Two proposed lower bounds for three attracting masses, 2, 7 and 9

In the 3D continuum (ħ = 1), three particles with masses 2, 7 and 9 have
H = p₁²/4 + p₂²/14 + p₃²/18 − 1/r₁₂ − 3/r₁₃ − 2/r₂₃.
E is the bottom of the spectrum at zero total momentum.
Test these claims.
(a) Replace each −g/r by its tangent in r², −3g/(2d) + gr²/(2d³), with g/d³ = 2mᵢmⱼ. All six modes then have frequency √36, so E ≥ 3√36 − 1.5·(28^(1/3) + 324^(1/3) + 504^(1/3)).
(b) Give the pairs 1/2, 11/18 and 8/9 of their own relative kinetic energy, which divides their ground states by those numbers: E ≥ −(7/9)/(1/2) − (81/11)/(11/18) − (63/8)/(8/9).

Final and intermediate bounds are rounded outwards (lower ones down, upper ones up) unless marked otherwise, with their coefficients rounded in the safe direction. Gaps come from the printed bounds.

1. A trial state. Any state's mean energy bounds E from above. Put r₁₂ = x + y, r₁₃ = x + z, r₂₃ = y + z, with volume r₁₂r₁₃r₂₃ dx dy dz. For the weight exp(−αx − βy − γz), let Π = αβγ. In units of 1/Π³, the overlap (the integral of 1) is 2(α + β + γ)(αβ + αγ + βγ) − 4Π, and the integral of 1/r₁₂ is 2α²β² + (α + β + γ)Π. By parts, ψ = e^(−F) has ⟨p²⟩ = ⟨∇²F⟩/2. Take ψ = exp(−r₁₂/2 − 3r₁₃/2 − 5r₂₃/2).
ψ² has (α, β, γ) = (4, 6, 8), Π = 192 and overlap 2·18·104 − 4·192 = 2976. 1/r₁₂ gives 2·24² + 3456 = 4608, 1/r₁₃ gives 2·32² + 3456 = 5504 and 1/r₂₃ gives 2·48² + 3456 = 8064.
Then p₁² gives (1/2)·4608 + (3/2)·5504 = 10560, p₂² gives (1/2)·4608 + (5/2)·8064 = 22464 and p₃² gives (3/2)·5504 + (5/2)·8064 = 28416. The kinetic energy is (1/4)·10560 + (1/14)·22464 + (1/18)·28416 = 122288/21 and the net attraction is 4608 + 3·5504 + 2·8064 = 37248.
Multiplying the exponents by λ gives ⟨H⟩ ≤ 1.9568λ² − 12.516λ. At λ ≈ 3.198, E ≤ −12.516²/(4·1.9568) ≤ −20.01.

2. A bound that holds. Each of these momenta is conjugate to its pair's separation, and is squared using p₁ + p₂ + p₃ = 0:
k₁₂ = 3p₁/4 − p₂/4, k₁₂² = 3p₁²/4 + p₂²/4 − 3p₃²/16
k₁₃ = 5p₁/6 − p₃/6, k₁₃² = 5p₁²/6 − 5p₂²/36 + p₃²/6
k₂₃ = 3p₂/4 − p₃/4, k₂₃² = −3p₁²/16 + 3p₂²/4 + p₃²/4
The kinetic energy is at least 0.0816k₁₂² + 0.252k₁₃² + 0.114k₂₃², term by term:
p₁²: (3/4)·0.0816 + (5/6)·0.252 − (3/16)·0.114 ≤ 1/4
p₂²: (1/4)·0.0816 − (5/36)·0.252 + (3/4)·0.114 ≤ 1/14
p₃²: −(3/16)·0.0816 + (1/6)·0.252 + (1/4)·0.114 ≤ 1/18
As ak² − g/r ≥ −g²/(4a), E ≥ −(1/0.0816 + 9/0.252 + 4/0.114)/4 ≥ −20.77.

3. The claims.
(a) comes to −8.80 (rounded down), and is false: the trial state lies at least 11.21 below it. −1/r is concave in r², so its tangents lie above it, and the number is an upper bound.
(b) comes to −22.47 (rounded down), and is sound. At zero total momentum the pairs' kinetic energies add up to the total with the weights (mᵢ + mⱼ)/18, which are 1/2, 11/18 and 8/9.

Result: −20.77 ≤ E ≤ −20.01. Relative to the trial state's total binding, 20.01, the gaps are 3.8% (shared kinetic energy) and 12.3% (claim (b)).